Sturmian bounds for H₁₅¹⁴⁺ as a centred octahedron with a larger concentric cube

Nucleus 1 (charge 1) is at the origin; nuclei 2–7 (charge 1) are 0.8 from the origin along ±x, ±y and ±z; nuclei 8–15 (charge 1) are 1.2 from the origin along (±1,±1,±1). They are held fixed. An electron in ℝ³, at distances r₁, …, r₁₅ from them, has H = −½Δ − 1/r₁ − … − 1/r₁₅ in atomic units. We enclose its ground energy E.

Certified bounds are rounded outwards (lower ones down, upper ones up), and the ratios Mv/v up for E's lower bound and down for its upper one. Gaps and percentages of −E come from the printed bounds.

The point group Oh makes the sites within {2–7} and {8–15} equivalent. The table gives the distances Rᵢⱼ, the potential of the other charges Zⱼ, and ⟨H⟩ (rounded up) in each nucleus's own 1s orbital. Distances, overlaps and matrices are shown rounded, but used unrounded.
site | to 1 | to 2–7 | to 8–15 | Σ Zⱼ/Rᵢⱼ | 1s energy
1 | – | 0.8 (×6) | 1.2 (×8) | 14.2 | −10.6
2 | 0.8 | 1.13 (×4), 1.6 | 0.986 (×4), 1.79 (×4) | 11.7 | −9.60
8 | 1.2 | 0.986 (×3), 1.79 (×3) | 1.39 (×3), 1.96 (×3), 2.4 | 9.67 | −8.60
Site 1 gives E ≤ −10.6, and merging all 15 units of charge gives E ≥ −112.5.

In the inner product of −½Δ + k²/2, k/rᵢ = Σₙ Pᵢₙ/n, where Pᵢₙ projects on the n² Sturmians of shell n about site i (hydrogen orbitals, all with exponent k). So H ≥ −k²/2 exactly when K = Σ ZᵢPᵢₙ/n is at most k (Birman–Schwinger). Past shell N, replacing 1/n by 1/(N+1) raises K and gives a lower bound on E, while replacing it by 0 gives an upper bound. As Σₙ Pᵢₙ = 1, either leaves a finite matrix.

For N = 1, K ≤ 7.5 + ½Σ ZᵢPᵢ₁, and that sum's nonzero eigenvalues are those of Mᵢⱼ = S(Rᵢⱼ)Zⱼ, with the overlap S(R) = (1+kR)e^(−kR). For a positive v, the top one lies between the least and greatest (Mv)ᵢ/vᵢ (Collatz–Wielandt). At k = 8.1, S(0.8) = 0.011, S(0.986) = 0.0031, S(1.13) = 0.0011, S(1.2) = 0.00064 and the rest are under 0.0005. Here are M, with its columns summed over equivalent sites, and a v:
M | 1 | 2–7 | 8–15 | v | Mv/v
1 | 1 | 0.069 | 0.005 | 1 | 1.074
2 | 0.011 | 1.004 | 0.012 | 1 | 1.029
8 | 0.001 | 0.009 | 1.000 | 1 | 1.011
So K ≤ 7.5 + 1.074/2 ≤ 8.1, and E ≥ −32.805.
For the upper bound, K ≥ Σ ZᵢPᵢ₁. At k = 2.85, S(0.8) = 0.335, S(0.986) = 0.230, S(1.13) = 0.168, S(1.2) = 0.145, S(1.39) = 0.095, S(1.6) = 0.058, S(1.79) = 0.038, S(1.96) = 0.025 and S(2.4) = 0.0084. Here are M, with its columns summed over equivalent sites, and a v:
M | 1 | 2–7 | 8–15 | v | Mv/v
1 | 1 | 2.013 | 1.157 | 4 | 3.088
2 | 0.335 | 1.730 | 1.068 | 3 | 2.889
8 | 0.145 | 0.801 | 1.369 | 2 | 2.859
So K reaches 2.859 ≥ 2.85, and E ≤ −4.06125.

More shells, with k tuned, give these bounds in interval arithmetic. Only functions invariant under Oh are needed, as the ground state is positive.
N | functions | tail 15/(N+1) | lower | upper | gap/(−E) | time
1 | 3 | 15/2 | −32.2 | −4.1 | 207% | 20 ms
2 | 8 | 5 | −17.4 | −7.3 | 75% | 20 ms
3 | 15 | 15/4 | −14.3 | −10.1 | 31% | 20 ms
4 | 25 | 3 | −13.7 | −12.1 | 12% | 20 ms
6 | 59 | 15/7 | −13.564 | −13.497 | 0.49% | 20 ms
8 | 114 | 5/3 | −13.555 | −13.537 | 0.13% | 30 ms
12 | 306 | 15/13 | −13.5501 | −13.5441 | 0.044% | 80 ms
16 | 643 | 15/17 | −13.5490 | −13.5466 | 0.018% | 0.5 s
20 | 1164 | 5/7 | −13.5487 | −13.5473 | 0.010% | 1.8 s
From N = 12 to 20 the gap falls like N^−2.8. The upper bound passes site 1's −10.6 by N = 4. An uncertified Ritz calculation in 450 Gaussians gives −13.5471, a weaker upper bound.

A cut only misprices the weight beyond it. Here, uncertified, are the N = 20 trial state's weights ⟨Pᵢₙ⟩ in percent, the Gaussians' ⟨1/rᵢ⟩ = −∂E/∂Zᵢ, and the same derivative of the N = 2 lower bound.
site | n=1 | 2 | 3 | 4 | 5 | 6 | n>6 | ⟨1/rᵢ⟩ | at N=2
1 | 36.0 | 44.3 | 17.6 | 1.7 | 0.1 | 0.1 | 0.2 | 1.94 | 3.08
2 | 7.4 | 24.1 | 36.8 | 24.9 | 6.0 | 0.4 | 0.4 | 1.18 | 2.01
8 | 1.2 | 7.4 | 22.8 | 34.6 | 24.6 | 7.7 | 1.7 | 0.829 | 1.71
So ⟨−½Δ⟩ ≈ −13.55 + 1.94 + 6×1.18 + 8×0.829 ≈ 2.1. Cutting only some sites from 16 shells to 2 drops the lower bound from −13.55 to −15.94 for {8–15} (18% of −E), −14.18 for {2–7} (4.7%) and −13.56 for {1} (0.074%).

Multiplying every length by t, at N = 16, with the nuclear repulsion U ≥ 80.88/t:
t | E | gap/(−E) | E + U at least
0.25 | [−39.3892, −39.3867] | 0.0063% | 284
0.5 | [−23.8038, −23.8014] | 0.010% | 137
0.75 | [−17.2163, −17.2140] | 0.013% | 90.6
1 | [−13.5490, −13.5466] | 0.018% | 67.3
1.25 | [−11.2030, −11.2004] | 0.023% | 53.5
1.5 | [−9.5697, −9.5668] | 0.030% | 44.3
2 | [−7.4408, −7.4371] | 0.050% | 32.9
E rises with t (Lieb–Simon), so each row's lower bound holds out to the next, starting from −112.5 at t = 0. That keeps E + U above hydrogen's −0.5 for all t ≤ 2.